Stark shift of 2-nitropyridine at 2 kV/cm

Treat 2-nitropyridine (SMILES O=[N+]([O-])c1ccccn1), with the dihedral O–N–C–N near 0°, as a rigid rotor with principal axes a, b and c, ignoring nuclear spin and any torsion or inversion (whose tunnelling can average away a component of a real dipole). Its calculated dipole (B3LYP/def2-SVPD) is 5.72 D along the a axis and 1.69 D along the b axis. With no angular momentum about the field, a state is a function of the field's direction n = (x, y, z) in the frame (a, b, c). In GHz, with its rounded rotational constants, a coupling of 0.5034 per D·kV/cm and L = −i n×∇ on the unit sphere,

H = 4.07 L_x² + 1.32 L_y² + 0.996 L_z² − 5.76x − 1.7y.

Bound its lowest eigenvalue E, and how well 2 kV/cm orients the dipole. All claims are about this model, not about experiment.

Bounds, including derived ones and any figure marked "at least", are rounded outwards (lower ones down, upper ones up), and the field term's minimum is rounded down. Gaps and percentages come from the printed bounds.

The field term alone gives E ≥ −6.00564. To use the kinetic energy, take Barta's bound E ≥ min Hψ/ψ with ψ = exp(k·n). The linear part of this local energy is (2.316k_x − 5.76)x + (5.066k_y − 1.7)y, when k_z = 0, and the rest is −4.07(n×k)_x² − 1.32(n×k)_y² − 0.996(n×k)_z². Cancelling the linear part, with k ≈ (2.49, 0.336, 0), proves E ≥ −8.63, worse than before. The better choice k = (1.2, 0.22, 0) has

Hψ/ψ ≈ −2.9808x − 0.5855y − 0.0482x² + 0.5259xy − 1.4342y² − 2.0978z².

Add 2.098(x² + y² + z² − 1), which is zero, and complete the squares:

2.05(x + 0.1283y − 0.7271)² + 0.63(y − 0.1612)² + 0.000212z² − 3.198.

Done in exact fractions, this gives E ≥ −3.199.

From above, k = (1.5, 0.26, 0) has |⟨n⟩| = coth 2|k| − 1/(2|k|) = 0.676108, with |k| = 1.52237, and energy (0.676108/1.52237)(1.158·1.5² + 2.533·0.26² − 5.76·1.5 − 1.7·0.26). Hence E ≤ −2.800.

For a convergent ladder, keep the spherical harmonics up to J, and within the rest replace the field term by its minimum, about −6.00564. That lowers H and leaves only shell J + 1 coupled; higher shells lie above 0.996(J + 2)(J + 3) − 6.00564. At J = 0 the coupled levels solve E = −5.76²/[3(−3.690 − E)] − 1.7²/[3(−0.940 − E)], the rest of shell 1 lies at −0.616, and the bound is the least of all these.

J | lower | Ritz (upper) | gap/|E| | time
0 | −5.8 | 0 | 206% | 5 ms
1 | −3.32 | −2.44 | 31% | 5 ms
2 | −2.831 | −2.797 | 1.2% | 5 ms
3 | −2.81884 | −2.81825 | 0.021% | 6 ms
4 | −2.8187030 | −2.8186980 | 0.00018% | 6 ms
5 | −2.8187022 | −2.8187021 | 3.5×10⁻⁶% | 8 ms

So the exponentials miss E by 13% from below and 0.66% from above, and the ladder passes them at J = 2 and J = 3. Second-order perturbation theory, −(5.76²/2.316 + 1.7²/5.066)/3 = −4.97, is too low by at least 2.1. Harmonic libration about the field, with quanta 3.459 and 4.301, gives half their sum less 6.00564, or −2.126, too high by at least 0.69. Taken alone, the dipole along a gives [−2.7198, −2.7197] and the dipole along b gives [−0.18560, −0.18559]; their sum is too low by at least 0.086.

E is concave in the field, and its slope against the relative field is −√(5.76² + 1.7²)⟨cos⟩, for the angle between dipole and field. At 1.98 and 2.02 kV/cm it is at least −2.77824 and −2.85927, against at most −2.8187 midway. So (−2.77824 + 2.8187)/0.01 ≤ √(5.76² + 1.7²)⟨cos⟩ ≤ (−2.8187 + 2.85927)/0.01, and for 2-nitropyridine ⟨cos⟩ lies in [0.6737, 0.6756]. The last Ritz state has ⟨n⟩ = (0.669, 0.116, 0), uncertified, for a dipole along (0.959, 0.283, 0). The next eigenvalue of this H, 2.316 above E without a field, lies in [2.673639, 2.673641] by the last row's matrices, which is 5.49234 to 5.49235 above it.

Gaps and ratios use the printed bounds unless stated. Intermediate decimals and uncertified values are each rounded from full precision. The comparisons with E use the table's best bounds, which are tighter than the worked exponentials'.